First stop band for sound in a laminate of four layers

Longitudinal waves cross an infinite laminate of period 1, obeying −(p u′)′ = λ w u with λ = (2πν)². Its layers have thicknesses d = 0.2, 0.1, 0.2 and 0.5, moduli p = 1, 50, 10 and 5, and densities w = 1.5, 12, 1.5 and 12. Bound the frequencies ν₁ and ν₂ at the edges of the first gap.

Bounds are rounded outwards (lower ones down, upper ones up). Percentages come from the printed numbers, and those after “at least” are rounded down.

The edges are the two lowest antiperiodic eigenvalues λⱼ = 1/xⱼ, and by Hadamard's theorem the period's transfer matrix has (2 + tr T)/4 = Π(1 − λxⱼ). A layer with r = d/p, m = wd and φ² = λrm multiplies (u, pu′) by [[cos φ, r sin φ/φ], [−λm sin φ/φ, cos φ]]. The running product T is a power series with exact rational coefficients, shown here cut short and rounded:

through layer | r | m | T₁₁ | T₁₂ | T₂₁ | T₂₂
1 | 0.2 | 0.3 | 1 − 0.03λ + 0.00015λ² | 0.2 − 0.002λ | −0.3λ + 0.003λ² | 1 − 0.03λ + 0.00015λ²
2 | 0.002 | 1.2 | 1 − 0.0318λ + 0.00019248λ² | 0.202 − 0.0023008λ | −1.5λ + 0.03984λ² | 1 − 0.2712λ + 0.0026822λ²
3 | 0.02 | 0.3 | 1 − 0.0648λ + 0.0011162λ² | 0.222 − 0.0083508λ | −1.8λ + 0.05418λ² | 1 − 0.3348λ + 0.0042482λ²
4 | 0.1 | 6 | 1 − 0.5448λ + 0.058974λ² | 0.322 − 0.11843λ | −7.8λ + 1.5830λ² | 1 − 1.9668λ + 0.30299λ²

The full, unrounded product has
(2 + tr T)/4 ≈ 1 − 0.6279 λ + 0.09049179 λ² − 0.004702016 λ³ + 0.0001242379 λ⁴ − 1.981698×10⁻⁶ λ⁵ + …

The xⱼ are the Green's operator's eigenvalues, all positive, and Newton's identities give its traces sₙ = Σ xⱼⁿ:
s₁ = Σr Σm/4 = 0.322×7.8/4 = 0.6279
s₂ ≈ 0.6279 s₁ − 0.09049179 × 2 ≈ 0.2132748
s₃ ≈ 0.6279 s₂ − 0.09049179 s₁ + 0.004702016 × 3 ≈ 0.09120150
s₄ ≈ 0.6279 s₃ − 0.09049179 s₂ + 0.004702016 s₁ − 0.0001242379 × 4 ≈ 0.04042125
s₅ ≈ 0.6279 s₄ − 0.09049179 s₃ + 0.004702016 s₂ − 0.0001242379 s₁ + 1.981698×10⁻⁶ × 5 ≈ 0.01806224

Since x₁ ≤ s₁, ν₁ ≥ 0.200 (Lyapunov, Krein). The ratio sₙ/sₙ₋₁ bounds x₁ from below, being a weighted mean of the xⱼ. Likewise the roots of (s₃ − xs₂)(s₅ − xs₄) = (s₄ − xs₃)² are Ritz values, and bound x₁ and x₂ from below. From these s₂ to s₅, x² − 0.546786x + 0.0442924 ≈ 0, so x₁ ≥ 0.44789 and x₂ ≥ 0.0988. Each leaves less of s₅ for the other: x₁⁵ + x₂⁵ ≤ s₅, with x₂ ≤ x₁, gives x₁ ≤ 0.44804 and x₂ ≤ 0.131. The exact traces confirm all four. Without rounding, in terms of ν = 1/(2π√x), and ending at other traces, against a true gap of about 0.24613 (uncertified, from the roots of 2 + tr T):

last trace | ν₁ | ν₂ | share of the gap proved
1 | ≥ 0.200 | ≥ 0.284 | none
2 | [0.234, 0.274] | ≥ 0.284 | 4.06%
3 | [0.2372, 0.2434] | ≥ 0.328 | 34.4%
4 | [0.23768, 0.23842] | [0.378, 0.663] | 56.7%
5 | [0.237774, 0.237811] | [0.441, 0.507] | 82.6%
6 | [0.2377814, 0.2377832] | [0.472, 0.488] | 95.2%
7 | [0.2377817, 0.2377819] | [0.4811, 0.4848] | 98.9%
8 | [0.2377818, 0.2377819] | [0.48329, 0.48410] | 99.7%
9 | [0.2377818, 0.2377819] | [0.48377, 0.48396] | 99.9%

Nine traces take 36 ms and forbid 0.2377819 < ν < 0.48377, a band 68% as wide as its central frequency. By their upper bounds, the two edges supply at least 71% and 17% of s₁, and 98% and 1.3% of s₃. The travel time is Σ√(rm) ≈ 0.245 + 0.0490 + 0.0775 + 0.775, so Bragg's condition gives ν ≈ 0.436, inside the gap.